The saturation field of the ionic Hubbard model on the stub chain

Spin-½ electrons move on an infinite one-dimensional lattice with sites A, B and C in each cell. Each cell's bonds, with the far end's cell offset in brackets, are of two types:
  α (backbone): A–B, B–A(1)
  β (stubs): A–C
Coordination numbers are 3 for A, 2 for B, and 1 for C.

  H = −Σ_bonds t T_ij + Σ_sites [(U/2) q_i² + ε q_i],

with T_ij = Σ_σ (c†_iσ c_jσ + h.c.) and q_i = n_i − 1. Here t = 1 and U = 6; ε = 2 on A; ε = −2 on B and C. There is n = 1 electron per site. A field adds −ω times the total Sᶻ. What is the least ω = ω_c at which the state with all spins up is a ground state?

Bounds are rounded outwards (lower ones down, upper ones up), and Lanczos's values of Δ up; a tiny safety margin can shift even round values. Percentages come from the printed bounds.

A lower bound on ω_c. The polarized state cannot hop, and is an eigenstate of H with energy 0 per site. If one flipped spin changes H by Δ, a dilute gas of them wins for ω < −Δ. Apply 3 S⁻_A − 2 S⁻_B − S⁻_C, summed over the cells R with phase exp(ikR) at k = 0. Lanczos's recursion from this state has the diagonal elements 0, 6, 29778/4969, ≈5.6914, ≈6.0148 and squared couplings 66/7, 4969/231, ≈1.1688, ≈25.818. Numbers marked ≈ are rounded from exact fractions, which the later steps use. Two vectors give Δ = 3 − √(9 + 66/7) ≤ −1.2928, and further ones −1.8473, −1.8608 and −1.8714.
A larger basis has every configuration, up to translation, that H reaches in a few steps from a flip within one site. With 107 of them, the lowest Δ is about −1.873 at k = 0, −1.855 at π/6, −1.800 at π/3, −1.714 at π/2, −1.607 at 2π/3, −1.500 at 5π/6 and −1.448 at π. At k = 0 the proved bounds are:
steps | configurations | ω_c is at least
1 | 9 | 1.6879
2 | 17 | 1.8524
3 | 25 | 1.8705
4 | 35 | 1.8731
6 | 53 | 1.8734
Going on to 107 configurations adds nothing at this precision.
The flip can also fall apart. A hole at k = 0 changes H by at most 0.0001, and a distant down electron at k = 0 by at most 0.0000, which together prove nothing.

An upper bound. Spread the terms of one cell of H − ωSᶻ − μ Σ q_i over equivalent places in a cluster operator h, or in several (I, II, …). The whole is then a positive sum of symmetric copies of these, so if all spins up is lowest in each, it is an exact ground state. The table has the least ω for which this was proved, with each type of term's total shared equally and with the shares optimized. In equal sharing, each of several clusters counts once for every symmetric copy that it has per cell. Sites are named by position, so B1 is site B of cell 1.
row | sites | bonds | equal weights | optimized | excess over 1.8734 | seconds
(a) | A0 C0; A0 B0 | 1β; 1α | 3.086 | 2.712 | 45% | <0.1
(b) | A0 B0 C0 | 1α 1β | 2.646 | 2.646 | 41% | <0.1
(c) | B0 A1 B1 C1 | 2α 1β | 2.115 | 2.115 | 13% | <0.1
(d) | A0 B0 C0 A1 C1 | 2α 2β | 2.073 | 2.073 | 11% | 0.1
(e) | A0 B0 A1 B1 C1 | 3α 1β | 2.656 | 1.989 | 6.2% | 0.2
(f) | A0 B0 C0 A1 B1 C1 | 3α 2β | 2.407 | 1.983 | 5.9% | 0.7
(g) | A0 B0 A1 B1 C1 A2 | 4α 1β | 2.800 | 1.915 | 2.2% | 0.5
(h) | B0 A1 B1 C1 A2 B2 C2 | 4α 2β | 2.154 | 1.916 | 2.3% | 2

Row (a), with sites numbered from 1 as listed, has bonds β 12 in I and α 12 in II. At ω = 2.72 and μ = −1.356, take
  h on I = −T_12 − 0.032 q_1² + 3 q_2² + 0.035 q_1 − 0.644 q_2 − 0.536 Sᶻ_1 − 2.72 Sᶻ_2.
  h on II = −2 T_12 + 3.032 q_1² + 3 q_2² + 3.321 q_1 − 0.644 q_2 − 2.184 Sᶻ_1 − 2.72 Sᶻ_2.
All spins up has −1.628 and −2.452. With Sᶻ lower by ½, 1, 3/2, … the lowest levels exceed that by about 0.001, 0.004, 2.44, 3.26 on I; 0.003, 0.007, 2.64, 4.90 on II. So ω_c ≤ 2.72. The table's 2.712 has a separate certificate, not shown, with less rounded coefficients.

Row (b) has bonds α 12, β 13. At ω = 2.65 and μ = 0, take
  h = −2 T_12 − T_13 + 3 q_1² + 3 q_2² + 3 q_3² + 2 q_1 − 2 q_2 − 2 q_3 − 2.65 Sᶻ_1 − 2.65 Sᶻ_2 − 2.65 Sᶻ_3.
All spins up has −3.975. The levels exceed that by about 1.33, 0.004, 1.98, 2.65, 6.63, 7.95. So ω_c ≤ 2.65. The table's 2.646 has a separate certificate.

Row (e) has bonds α 12 23 34, β 35. At ω = 1.99 and μ = −0.052, take
  h = −0.475 T_12 − T_23 − 0.525 T_34 − T_35 + 0.101 q_1² + 2.899 q_3² + 2.635 q_2² + 0.365 q_4² + 3 q_5² + 0.228 q_1 + 1.824 q_3 − 1.592 q_2 − 0.356 q_4 − 1.948 q_5 − 0.362 Sᶻ_1 − 1.628 Sᶻ_3 − 1.472 Sᶻ_2 − 0.518 Sᶻ_4 − 1.99 Sᶻ_5.
All spins up has −2.985. The levels exceed that by about 0.001, 0.001, 0.06, 0.17, 0.71, 1.06, 2.48, 2.91, 5.42, 5.97. So ω_c ≤ 1.99. The table's 1.989 has a separate certificate.

Row (g) has bonds α 12 23 34 46, β 35. At ω = 1.92 and μ = −0.071, take
  h = −0.552(T_12 + T_46)/2 − 1.448(T_23 + T_34)/2 − T_35 + 0.119(q_1² + q_6²)/2 + 2.881 q_3² + 3(q_2² + q_4²)/2 + 3 q_5² + 0.255(q_1 + q_6)/2 + 1.816 q_3 − 1.929(q_2 + q_4)/2 − 1.929 q_5 − 0.408(Sᶻ_1 + Sᶻ_6)/2 − 1.512 Sᶻ_3 − 1.92(Sᶻ_2 + Sᶻ_4)/2 − 1.92 Sᶻ_5.
All spins up has −2.88. The levels exceed that by about 0.001, 0.002, 0.003, 0.07, 0.16, 0.32, 1.08, 1.43, 2.53, 2.88, 5.29, 5.76. So ω_c ≤ 1.92. The table's 1.915 has a separate certificate.

Row (g) is best, and equal weights reach only 2.073. Result: 1.8734 ≤ ω_c ≤ 1.915. So no larger complex can lie more than 0.0416 per flip below the best of the trial states. The upper bound comes from the separate certificate for row (g).